Foreseeing from small pieces where a 2-RDM bound needs help: one C=C bond and one C–C σ bond of the molecule C#CC=CC

The molecule C₅H₆ (SMILES C#CC=CC, with its heavy atoms numbered from the left). Bond lengths in Å: C2–C3 1.41; C3–C4 1.33. We keep 6 electrons in 6 localized RHF/6-31G* orbitals, and freeze the other 30. Filled in the mean field: 1 = σ(C3–C4), 2 = σ(C2–C3), 3 = π(C3–C4). Empty: 4 = π*(C3–C4), 5 = σ*(C2–C3), 6 = σ*(C3–C4).

H = Σ h_pq E_pq + ½ Σ (pq|rs)(E_pq E_rs − δ_qr E_ps), where E_pq = a_p†a_q + b_p†b_q, and a and b annihilate up and down electrons. Our bounds are for this finite model, defined by these rounded integrals, with h_pq = h_qp, (pq|rs) = (qp|rs) = (rs|pq) and all others zero. Repulsion integrals under 8 were replaced by their mean field. All energies are in millihartree.
h11 = −3428, h22 = −3142, h33 = −2565, h44 = −2273, h55 = −2079, h66 = −2112, h12 = −122, h15 = 33, h16 = −178, h25 = 288, h26 = −64, h34 = −208, h56 = 37
(11|11) = 771, (11|22) = 410, (11|33) = 517, (11|44) = 518, (11|55) = 452, (11|66) = 691, (22|22) = 743, (22|33) = 386, (22|44) = 385, (22|55) = 688, (22|66) = 423, (33|33) = 450, (33|44) = 459, (33|55) = 404, (33|66) = 500, (44|44) = 498, (44|55) = 409, (44|66) = 527, (55|55) = 695, (55|66) = 465, (66|66) = 677
(12|12) = 12, (13|13) = 65, (14|14) = 24, (15|15) = 21, (16|16) = 145, (23|23) = 22, (24|24) = 18, (25|25) = 153, (26|26) = 16, (34|34) = 131, (35|35) = 15, (36|36) = 28, (45|45) = 21, (46|46) = 41, (56|56) = 25
(11|15) = 12, (11|25) = −95, (11|26) = 27, (22|12) = 12, (22|15) = −32, (22|16) = 85, (22|25) = 12, (22|34) = 108, (33|16) = 9, (33|25) = −68, (33|26) = 13, (33|34) = 11, (44|16) = −10, (44|25) = −76, (44|26) = 12, (44|34) = −12, (55|12) = 9, (55|15) = −23, (55|16) = 101, (55|25) = −10, (55|34) = 114, (66|15) = 10, (66|25) = −101, (66|26) = 20
(12|15) = −12, (12|16) = 9, (12|25) = −10, (12|26) = 11, (12|56) = −13, (13|23) = 14, (13|24) = 15, (13|35) = −10, (13|45) = −14, (13|46) = 47, (14|23) = 8, (14|36) = 25, (15|26) = −11, (15|56) = 19, (16|25) = −37, (16|34) = 105, (16|56) = 9, (23|24) = 18, (23|35) = −13, (23|36) = 8, (23|45) = −18, (23|46) = 9, (24|35) = −14, (24|45) = −18, (24|46) = 11, (25|34) = −36, (26|34) = −8, (26|56) = −18, (34|56) = 9, (35|45) = 16, (45|46) = −11

We want to raise a lower bound on the energy E of the lowest singlet. In a large molecule, trying every condition would be too slow. Can small pieces of it, as in the method of increments, tell us which to add? The variational 2-RDM (two-electron reduced density matrix) lower bound, or bootstrap, is a semidefinite program. Its unknowns are the one- and two-body moments (expectation values), and it minimizes ⟨H⟩ under conditions that the true state meets. The moments that it finds, the minimizer, need not be those of any state. They can be taken real, and averaged over spin rotations and the changes of orbitals' signs that leave H unchanged. We start with the sum rules ⟨N⟩ = 6, ⟨E_pq N⟩ = 6⟨E_pq⟩ and ⟨S²⟩ = 0, and with ⟨O†O⟩ ≥ 0 for every O that removes two electrons (the P condition), adds two (Q) or moves one (G). At each step we try several further conditions, and keep the cheapest that gains at least half as much as the best.

For orbital 1, say, α1 = a1†a1, β1 = b1†b1, α1′ = 1 − α1, n1 = E11, m1 = 2 − n1, S1 is its spin, and z1, s1 and d1 project on zero, single and double occupation. A configuration lists the number of electrons in each orbital. The upper bound comes from a trial state, here the lowest singlet eigenvector, at −11311.092. Its main configurations, with their weights rounded down, are 222000 95.9%, 220200 2.4%, 121101 0.74%, 202020 0.41%, 022002 0.25%, 211110 0.10%. Numbers are computed in floating point unless they are called proved. Proved bounds are rounded outwards. Unproved energies and gains can be off by 1 in their last digit, as we round them so that they add up. Working uses the printed numbers, an expectation value given without working uses the unrounded moments, and a 0 may be a small number rounded.

We group each empty orbital with the filled one with which it has the largest exchange integral (pq|pq), which gives {1,6}, {2,5} and {3,4}. A piece is a few of these groups, with the other orbitals frozen at their mean-field occupations. P, Q and G are exact for two electrons or two holes, so the error starts with pairs of groups. We compare them with the lowest singlet of each such piece that has two to four empty orbitals.
piece | filled orbitals | largest integral that excites both | gap
{1,2,5,6} | σ(C3–C4) and σ(C2–C3) | (16|25) = −37 | 0.635
{1,3,4,6} | σ(C3–C4) and π(C3–C4) | (16|34) = 105 | 0.863
{2,3,4,5} | σ(C2–C3) and π(C3–C4) | (25|34) = −36 | 1.135
If these errors simply added, the whole bound's would be 2.633.

Step 1. P, Q and G give −11314.483, which leaves a gap of 3.391. We show a few of the moments, rounded, in units of 10⁻⁴. We mostly pick ones that differ a lot from the trial state's, or that a test below depends on.
moment | meaning | trial state | minimizer
d5 | σ*(C2–C3) doubly occupied | 44 | 55
m2n4 | holes in σ(C2–C3) times electrons in π*(C3–C4) | 20 | 69
n4n5 | electrons in π*(C3–C4) times electrons in σ*(C2–C3) | 17 | 64
S1·S5 | spin correlation of σ(C3–C4) and σ*(C2–C3) | 1 | 4
S4·S5 | spin correlation of π*(C3–C4) and σ*(C2–C3) | −7 | −9
E43² | a pair from π(C3–C4) to π*(C3–C4) | −3070 | −3196
E52² | a pair from σ(C2–C3) to σ*(C2–C3) | −1304 | −1416
Against the trial state, the minimizer changes the terms of H that move no electrons by +4.47. Among the others, it saves most on moving a pair from σ(C2–C3) to σ*(C2–C3) (−1.71), then a pair from π(C3–C4) to π*(C3–C4) (−1.66), then a pair from σ(C3–C4) to σ*(C3–C4) (−1.42).
With K = n4 + n5 + n6 electrons excited, ⟨K(K − 1)⟩/⟨K⟩ would be 1 for double excitations alone. It is 1.04 in the trial state and 1.30 in the minimizer, whose excitations come in larger bunches.

To find the numbered tests, we scan thousands of simple inequalities at the minimizer, and pick a few that it breaks, favouring short ones with a large estimated gain.

(1) W = S4·S5 − S1·S5 vanishes unless σ*(C2–C3) has an unpaired electron. If only orbital 4 has one too, W ≥ −¾, and if only 1 has, W ≥ −¼. If both have, W is 0 in the quartet and ±½√3 in the doublets. So, rounding down, W ≥ −⅞ s5.
⟨⅞ s5 + S4·S5 − S1·S5⟩ = ⅞(5) + (−9) − 4 ≈ −8.6, which is impossible. The trial state gives 4.8.

(2) The spin of σ*(C2–C3) can't pair fully with σ(C2–C3) and π*(C3–C4) at once. They have spin j ≤ 1, and its product with a spin ½ is at least −(j + 1)/2. So S5·(S2 + S4) ≥ −s5.
⟨s5 + S2·S5 + S4·S5⟩ = 5 + (−2) + (−9) = −6, which is impossible. The trial state gives 3.3.

Erdahl's T1 condition is ⟨O†O + OO†⟩ ≥ 0 for any sum O of products of three annihilators. The three-body terms cancel. T2 is like T1, but for products of a creator followed by two annihilators. Braces limit O to some orbitals. Doublet or quartet limits O to that spin. We can ask that a few orbitals have a positive reduced density matrix, with only the electron numbers and spins that the other orbitals can complete. Its higher moments are new unknowns, shared with any other condition on those orbitals.
A condition's cost is its number of Lagrange multipliers: one for an equation or inequality, and r(r + 1)/2 for each spin block with r rows, which makes 2034 for P, Q and G. Its gain is the rise in the bound when we add it and solve again. Its gain in its piece is defined in the same way, for the piece made of its own orbitals, with the conditions kept so far that lie there.
condition | cost | gain in its piece | gain
T1 on {1,3,4,6} | 220 | 0.633 | 0.476
T1 on {2,3,4,5} | 220 | 1.112 | 0.837
quartet T2 on {1,2,5,6} | 300 | 0.624 | 0.282
quartet T2 on {1,3,4,6} | 300 | 0.633 | 0.550
density matrix of {1,2,5,6} | 860 | 0.635 | 1.494
density matrix of {2,3,4,5} | 860 | 1.135 | 1.222
We keep T1 on {2,3,4,5}, and the gap falls to 2.554.

Step 2. The unit is now 10⁻⁵.
moment | meaning | trial state | minimizer
d5 | σ*(C2–C3) doubly occupied | 436 | 501
m1m2 | holes in σ(C3–C4) times holes in σ(C2–C3) | 65 | 755
m1n5 | holes in σ(C3–C4) times electrons in σ*(C2–C3) | 82 | 854
m2n5 | holes in σ(C2–C3) times electrons in σ*(C2–C3) | 1866 | 2042
E61² | a pair from σ(C3–C4) to σ*(C3–C4) | −10325 | −11370
⟨K(K − 1)⟩/⟨K⟩ is 1.29, against 1.04 in the trial state.

The negative eigenvalues of the whole T1 matrix, over spin orbitals, add up to −4322 in those units, with most weight on products of the orbitals 136 (9%), 125 (8%), 245 (8%) and 146 (7%). Those of T2 add up to −21179, led by 1†34 (3%), 4†16 (3%), 6†36 (3%) and 5†25 (2%).

(3) X = α4 + α5 − β5 takes integer values, so X(X − 1) ≥ 0.
⟨½X(X − 1)⟩ = ⟨β5 + α4α5 − α4β5 − α5β5⟩ = 546 + 75 − 147 − 501 = −27, which is impossible. The trial state gives 26.5.

(4) This tests the amplitude for moving a pair from σ(C3–C4) to σ(C2–C3) with the T1 operators u = a2b2a5 and v = a1b1a5, writing (u,v) for ⟨u†v + vu†⟩.
(u,u) = ⟨α2β2α5 + α2′β2′α5′⟩ = ⟨α5 + α2′β2′ − α2′α5 − β2′α5⟩ = 546 + 487 − 522 − 499 = 12
(v,v) = ⟨α1β1α5 + α1′β1′α5′⟩ = ⟨α5 + α1′β1′ − α1′α5 − β1′α5⟩ = 546 + 383 − 190 − 237 = 502
(u,v) = ⟨a2†b2†b1a1⟩ = 187
For O = 4u − v, (O,O) = 16(12) + 502 − 8(187) = −802, which is impossible. The trial state gives 418.

T2′ extends T2 by letting each of its two squares add its own single annihilators, on any of the same orbitals, to O.
condition | cost | gain in its piece | gain
T1 on {1,3,4,6} | 220 | 0.633 | 0.260
density matrix of {1,2,5,6} | 860 | 0.635 | 1.253
density matrix of {1,3,4,6} | 860 | 0.863 | 0.568
T2′ on {1,2,5,6} | 2928 | 0.635 | 0.933
T2′ on {2,3,4,5} | 2928 | 0.022 | 0.285
We keep the density matrix of {1,2,5,6}, and the gap falls to 1.301.

Step 3. The unit is now 10⁻⁴.
moment | meaning | trial state | minimizer
n4 | electrons in π*(C3–C4) | 582 | 612
z1 | σ(C3–C4) empty | 29 | 35
m3n4 | holes in π(C3–C4) times electrons in π*(C3–C4) | 1067 | 1146
S1·S4 | spin correlation of σ(C3–C4) and π*(C3–C4) | 18 | 23
E43² | a pair from π(C3–C4) to π*(C3–C4) | −3070 | −3162

(5) The spin of π*(C3–C4) can couple to σ(C3–C4) only while that holds one electron, and S1·S4 is −¾ in a singlet and ¼ in a triplet. So S1·S4 ≤ ¼ s1.
⟨¼ s1 − S1·S4⟩ = ¼(77) − 23 = −3.75, which is impossible. The trial state gives 1.7.

condition | cost | gain in its piece | gain
T1 on {1,2,5,6} | 220 | 0.000 | 0.000
T1 on {1,3,4,6} | 220 | 0.633 | 0.264
quartet T2 on {1,2,5,6} | 300 | 0.000 | 0.000
density matrix of {1,3,4,6} | 860 | 0.863 | 0.496
density matrix of {2,3,4,5} | 860 | 0.023 | 0.152
T2′ on {1,2,5,6} | 2928 | 0.000 | 0.000
T2′ on {2,3,4,5} | 2928 | 0.022 | 0.058
The last addition has cut the gain of T2′ on {1,2,5,6} from 0.933 to 0.000. We keep T1 on {1,3,4,6}, and the gap falls to 1.037.

Step 4.
moment | meaning | trial state | minimizer
m2m3 | holes in σ(C2–C3) times holes in π(C3–C4) | 18 | 35
m2n4 | holes in σ(C2–C3) times electrons in π*(C3–C4) | 20 | 39
m3n4 | holes in π(C3–C4) times electrons in π*(C3–C4) | 1067 | 1102
E43² | a pair from π(C3–C4) to π*(C3–C4) | −3070 | −3124
E23E54 | electrons from π(C3–C4) to σ(C2–C3) and from π*(C3–C4) to σ*(C2–C3) | 8 | 14
Against the trial state, the minimizer changes the terms of H that move no electrons by +1.93. Among the others, it saves most on moving a pair from π(C3–C4) to π*(C3–C4) (−0.72), then two electrons from σ(C3–C4) and π(C3–C4) to π*(C3–C4) and σ*(C3–C4) (−0.63), then a pair from σ(C3–C4) to σ*(C3–C4) (−0.59).

The negative eigenvalues of T1 add up to −81, led by 346 (11%), 134 (8%), 245 (8%) and 136 (8%). Those of T2 add up to −415, led by 4†34 (7%), 3†34 (7%), 1†34 (4%) and 4†36 (4%).

(6) This tests the amplitude for moving two electrons from π(C3–C4) and π*(C3–C4) to σ(C3–C4) and σ*(C3–C4) with the T1 operators u = a3a4b4, v = a2a4b5 and w = a1a4b6.
(u,u) = ⟨α3α4β4 + α3′α4′β4′⟩ = ⟨α3′ − α3′α4 − α3′β4 + α4β4⟩ = 298 − 291 − 260 + 256 = 3
(v,v) = ⟨α2α4β5 + α2′α4′β5′⟩ = ⟨α2′ − α2′α4 − α2′β5 + α4β5⟩ = 54 − 8 − 46 + 11 = 11
(w,w) = ⟨α1α4β6 + α1′α4′β6′⟩ = ⟨α1′ − α1′α4 − α1′β6 + α4β6⟩ = 73 − 16 − 35 + 33 = 55
(u,v) = ⟨a2†b5†b4a3⟩ = 5
(u,w) = ⟨a1†b6†b4a3⟩ = −12
(v,w) = ⟨a1†b6†b5a2⟩ = 2
For O = 8u − 3v + 2w, (O,O) = 64(3) + 9(11) + 4(55) − 48(5) + 32(−12) − 12(2) = −137, which is impossible. The trial state gives 27.4.

condition | cost | gain in its piece | gain
T1 on {1,2,5,6} | 220 | 0.000 | 0.000
quartet T2 on {2,3,4,5} | 300 | 0.000 | 0.043
density matrix of {1,3,4,6} | 860 | 0.230 | 0.232
T2′ on {1,2,5,6} | 2928 | 0.000 | 0.000
T2′ on {1,3,4,6} | 2928 | 0.228 | 0.089
T2′ on {2,3,4,5} | 2928 | 0.022 | 0.093
The last addition has raised the gain of T2′ on {2,3,4,5} from 0.058 to 0.093. We keep the density matrix of {1,3,4,6}, and the gap falls to 0.805.

Step 5.
moment | meaning | trial state | minimizer
m2n4 | holes in σ(C2–C3) times electrons in π*(C3–C4) | 20 | 44
m3n4 | holes in π(C3–C4) times electrons in π*(C3–C4) | 1067 | 1081
n4n5 | electrons in π*(C3–C4) times electrons in σ*(C2–C3) | 17 | 41
E23E54 | electrons from π(C3–C4) to σ(C2–C3) and from π*(C3–C4) to σ*(C2–C3) | 8 | 15
E61E43 | electrons from σ(C3–C4) to σ*(C3–C4) and from π(C3–C4) to π*(C3–C4) | −1557 | −1606

(7) This tests the amplitude for moving two electrons from π(C3–C4) and π*(C3–C4) to σ(C3–C4) and σ*(C3–C4) with the T1 operators u = a3b3a4, v = b2a3a5 and w = b1a3a6.
(u,u) = ⟨α3β3α4 + α3′β3′α4′⟩ = ⟨α4 + α3′β3′ − α3′α4 − β3′α4⟩ = 294 + 250 − 286 − 254 = 4
(v,v) = ⟨β2α3α5 + β2′α3′α5′⟩ = ⟨α5 + β2′α3′ − β2′α5 − α3′α5⟩ = 53 + 13 − 46 − 9 = 11
(w,w) = ⟨β1α3α6 + β1′α3′α6′⟩ = ⟨α6 + β1′α3′ − β1′α6 − α3′α6⟩ = 73 + 32 − 33 − 16 = 56
(u,v) = ⟨−a5†b2†b3a4⟩ = −5
(u,w) = ⟨−a6†b1†b3a4⟩ = 13
(v,w) = ⟨a6†b1†b2a5⟩ = 2
For O = 5u + 2v − w, (O,O) = 25(4) + 4(11) + 56 + 20(−5) − 10(13) − 4(2) = −38, which is impossible. The trial state gives 16.2.

condition | cost | gain in its piece | gain
T1 on {1,2,5,6} | 220 | 0.000 | 0.000
density matrix of {2,3,4,5} | 860 | 0.023 | 0.228
T2′ on {2,3,4,5} | 2928 | 0.022 | 0.101
We keep the density matrix of {2,3,4,5}, and the gap falls to 0.577.

In one more step we solve with 5 conditions, but find none that narrows the gap, so we stop.

At three of the five steps, a condition with the largest gain in its piece also gained most in the whole. These five additions cost 3020. Leaving out each addition in turn would lose 0.000, 1.194, 0.000, 0.259 and 0.228. So T1 on {2,3,4,5}, for one, could now be dropped. For comparison, P, Q and G would leave 0.597 with all of T1 at a cost of 2695, or 0.070 with all of T2′ at a cost of 30201.

For the conditions that we kept, the Lagrange multipliers write H as a constant plus terms with nonnegative expectation values (a sum-of-squares certificate, too long to print). Rounding them and the trial state, checking in exact arithmetic and rounding the result outwards proves −11311.670 ≤ E ≤ −11311.092.
Evaluating the certificate in the trial state shows where the remaining gap is, rounded so as to add up: 0.025 in P, 0.027 in Q, 0.369 in G, 0.034 in the density matrix of {1,2,5,6}, 0.095 in the density matrix of {1,3,4,6} and 0.027 in the density matrix of {2,3,4,5}. The other conditions have under 0.001 each.